Lattice gas on a chain with the infinite-range repulsion 1296/r⁴, altered at short range

Each site of an infinite chain holds at most one classical particle, and every pair at distance r costs V(r) = 1296/r⁴, except that V(4) = 16. Bound the least energy per site, E₀, over all configurations of density θ = 3/10, 3/7, 3/5 or 5/8.

Bounds, including those on the terms of a sum, are rounded outwards (lower ones down, upper ones up). Gaps come from the printed bounds.

Number the particles along the chain. The distance from one to its k-th successor is an integer with mean k/θ. If a potential U is convex, Jensen's inequality says that it costs least when that distance takes only the two nearest integers. Summing over k gives Hubbard's lower bound.

Here V = 1296, 81, 16, 16, 2.0736, 1, … is not convex, as its second difference is −13.9264 at r = 4. The greatest convex U below V differs from it in U(4) = 9.0368.

Another bound treats distances below R exactly, by a linear program over the frequencies of R-site windows. The positive tail can be dropped, or kept as a convex potential by extending it linearly inwards. For R = 5 the extension is 6.368, 5.2944, 4.2208 and 3.1472 at r = 1, 2, 3 and 4, which leaves 1289.632, 75.7056, 11.7792 and 12.8528 for the windows. Hubbard's bound on the convex part is then added to theirs.

At θ = 3/10, k = 1 to 3 cost at least (2U(3) + U(4))/3 ≥ 13.6789, (U(6) + 2U(7))/3 ≥ 0.6931 and U(10) = 0.1296 per particle. Each further 3 in k adds 10 to the distances, and all those terms add at least 0.0791. The sum, times θ, gives E₀ ≥ 4.3742. The most even pattern, 1001001000 repeated, has E ≤ 5.0706. Domains that repeat 10010010010010000 on 17/20 and 100 on 3/20 of the chain do better, with E ≤ 4.4028. So Hubbard's bound leaves a gap of 0.65% of that energy. The table gives the lower bounds from windows, with their gaps.

R | tail dropped | tail kept
5 | 4.0000 (9.1%) | 4.3742 (0.65%)
6 | 4.1036 (6.8%) | 4.3742 (0.65%)
8 | 4.3036 (2.3%) | 4.3979 (0.11%)
10 | 4.3649 (0.86%) | 4.4019 (0.020%)

So 4.4019 ≤ E₀ ≤ 4.4028.

At θ = 3/7, k = 1 to 3 cost at least (2U(2) + U(3))/3 ≥ 59.3333, (U(4) + 2U(5))/3 ≥ 4.3946 and U(7) ≥ 0.5397 per particle. Each further 3 in k adds 7 to the distances, and all those terms add at least 0.3325. The sum, times θ, gives E₀ ≥ 27.685. The most even pattern, 1010100 repeated, has E ≤ 28.681. No period of up to 18 sites does better. So Hubbard's bound leaves a gap of 3.5%.

R | tail dropped | tail kept
5 | 27.714 (3.4%) | 28.680 (0.0035%)
6 | 28.306 (1.3%) | 28.680 (0.0035%)
8 | 28.526 (0.54%) | 28.680 (0.0035%)
10 | 28.594 (0.30%) | 28.680 (0.0035%)

So 28.680 ≤ E₀ ≤ 28.681, which meet to within rounding.

At θ = 3/5, k = 1 to 3 cost at least (U(1) + 2U(2))/3 = 486, (2U(3) + U(4))/3 ≥ 13.678 and U(5) ≥ 2.073 per particle. Each further 3 in k adds 5 to the distances, and all those terms add at least 1.303. The sum, times θ, gives E₀ ≥ 301.83. The most even pattern, 11010 repeated, has E ≤ 303.23. No period of up to 18 sites does better. So Hubbard's bound leaves a gap of 0.46%.

R | tail dropped | tail kept
5 | 301.20 (0.67%) | 303.22 (0.0033%)
6 | 302.44 (0.26%) | 303.22 (0.0033%)
8 | 302.86 (0.12%) | 303.22 (0.0033%)
10 | 303.02 (0.069%) | 303.22 (0.0033%)

So 303.22 ≤ E₀ ≤ 303.23, which meet to within rounding.

At θ = 5/8, k = 1 to 5 cost at least (2U(1) + 3U(2))/5 = 567, (4U(3) + U(4))/5 ≥ 14.607, (U(4) + 4U(5))/5 ≥ 3.466, (3U(6) + 2U(7))/5 ≥ 0.815 and U(8) ≥ 0.316 per particle. Each further 5 in k adds 8 to the distances, and all those terms add at least 0.396. The sum, times θ, gives E₀ ≥ 366.62. The most even pattern, 11011010 repeated, has E ≤ 368.37. No period of up to 18 sites does better. So Hubbard's bound leaves a gap of 0.48%.

R | tail dropped | tail kept
5 | 366.37 (0.54%) | 368.36 (0.0027%)
6 | 367.41 (0.26%) | 368.36 (0.0027%)
8 | 367.92 (0.12%) | 368.36 (0.0027%)
10 | 368.16 (0.057%) | 368.36 (0.0027%)

So 368.36 ≤ E₀ ≤ 368.37, which meet to within rounding.

The linear programs took 0.6 s.